Low levels of a potential that changes its power, bounded by tangent power laws

In the continuum in three dimensions, H = −∇² + V(r) (ħ = 1, mass ½), with V(r) = 4r⁴/(1 + r²). A level (n,ℓ) has n radial nodes and angular momentum ℓ. Bound (0,0), (0,1), (1,0), (1,1), (2,0), (1,2), (0,4), (2,1) and (3,0), with errors relative to each level's kinetic energy.

Bounds are rounded outwards (lower ones down, upper ones up). Errors and gaps come from the printed numbers.

Here V′ = 8r³(2 + r²)/(1 + r²)² is positive, and V″ = 8r²(6 + 3r² + r⁴)/(1 + r²)³. If V is a convex function of h(r), each tangent c + a h lies below V and bounds every level from below, by min–max. Concavity gives upper bounds. Any contact radius t is valid. The tables round the best t, and give the tangent's a and c, the level in the potential a h, and the bound that results. Errors are measured from the middle of the node count's intervals, in the last table.

For h = r², rV″ − V′ = 32r³/(1 + r²)³ is positive, so V is convex in h. Then a = 4t²(2 + t²)/(1 + t²)² and c = −4t⁴/(1 + t²)². The oscillator gives E ≥ c + M√a, with M = 4n + 2ℓ + 3. This is best where t³V′ = 8t⁶(2 + t²)/(1 + t²)² equals 0.5M².
level | M | t | a | c | level of a h | lower | error
(0,0) | 3 | 0.94 | 2.873 | −0.880 | 5.085 | 4.20 | 9.8%
(0,1) | 5 | 1.17 | 3.287 | −1.336 | 9.065 | 7.72 | 4.7%
(1,0) | 7 | 1.37 | 3.5167 | −1.703 | 13.127 | 11.42 | 6.8%
(1,1) | 9 | 1.54 | 3.6481 | −1.979 | 17.190 | 15.21 | 4.6%
(2,0) | 11 | 1.69 | 3.7310 | −2.194 | 21.247 | 19.05 | 4.8%
(1,2) | 11 | 1.69 | 3.7310 | −2.194 | 21.247 | 19.05 | 3.2%
(0,4) | 11 | 1.69 | 3.7310 | −2.194 | 21.247 | 19.05 | 1.0%
(2,1) | 13 | 1.83 | 3.7885 | −2.372 | 25.303 | 22.93 | 3.7%
(3,0) | 15 | 1.96 | 3.8294 | −2.518 | 29.353 | 26.83 | 3.7%

For h = r⁴, rV″ − 3V′ = −16r⁵(3 + r²)/(1 + r²)³ is negative, so V is concave in h. Then a = 2(2 + t²)/(1 + t²)² and c = 2t⁶/(1 + t²)². By scaling, E ≤ c + ε a^(1/3), where ε is a node-count bound for −∇² + r⁴.
level | ε | t | a | c | level of a h | upper | error
(0,0) | 3.7997 | 0.99 | 1.520 | 0.480 | 4.369 | 4.85 | 15%
(0,1) | 7.1085 | 1.21 | 1.141 | 1.034 | 7.428 | 8.47 | 12%
(1,0) | 11.645 | 1.44 | 0.86241 | 1.888 | 11.084 | 12.98 | 17%
(1,1) | 16.033 | 1.61 | 0.71178 | 2.700 | 14.315 | 17.02 | 16%
(2,0) | 21.239 | 1.78 | 0.5949 | 3.66 | 17.86 | 21.6 | 19%
(1,2) | 20.644 | 1.76 | 0.6072 | 3.54 | 17.48 | 21.1 | 16%
(0,4) | 19.302 | 1.72 | 0.63290 | 3.305 | 16.572 | 19.88 | 6.8%
(2,1) | 26.351 | 1.92 | 0.5178 | 4.56 | 21.16 | 25.8 | 19%
(3,0) | 32.099 | 2.1 | 0.4380 | 5.86 | 24.38 | 30.3 | 20%

A validated node count gives the true levels. They are shown with the gap between the best bounds above, the uncertified kinetic energy and mean radius, and the local power 1 + rV″/V′ there:
level | E between | envelope gap | ⟨T⟩ | ⟨r⟩ | power
(0,0) | 4.455 and 4.456 | 25% | 2.62 | 0.858 | 2.84
(0,1) | 7.933 and 7.934 | 16% | 4.57 | 1.12 | 2.55
(1,0) | 11.870 and 11.871 | 23% | 6.64 | 1.22 | 2.46
(1,1) | 15.610 and 15.611 | 21% | 8.63 | 1.41 | 2.34
(2,0) | 19.564 and 19.565 | 24% | 10.7 | 1.51 | 2.28
(1,2) | 19.392 and 19.393 | 19% | 10.6 | 1.58 | 2.25
(0,4) | 19.157 and 19.158 | 7.8% | 10.6 | 1.65 | 2.23
(2,1) | 23.404 and 23.405 | 23% | 12.7 | 1.66 | 2.22
(3,0) | 27.371 and 27.372 | 24% | 14.7 | 1.76 | 2.19

Of the eight steps between these levels in order of energy, the envelopes prove (0,0) < (0,1), (0,1) < (1,0), (1,0) < (1,1), (1,1) < (0,4), (2,0) < (2,1) and (2,1) < (3,0). Convexity in r² itself (Baumgartner–Grosse–Martin) puts (2,0) above (1,2) and (1,2) above (0,4), in fact by 0.17 and 0.24.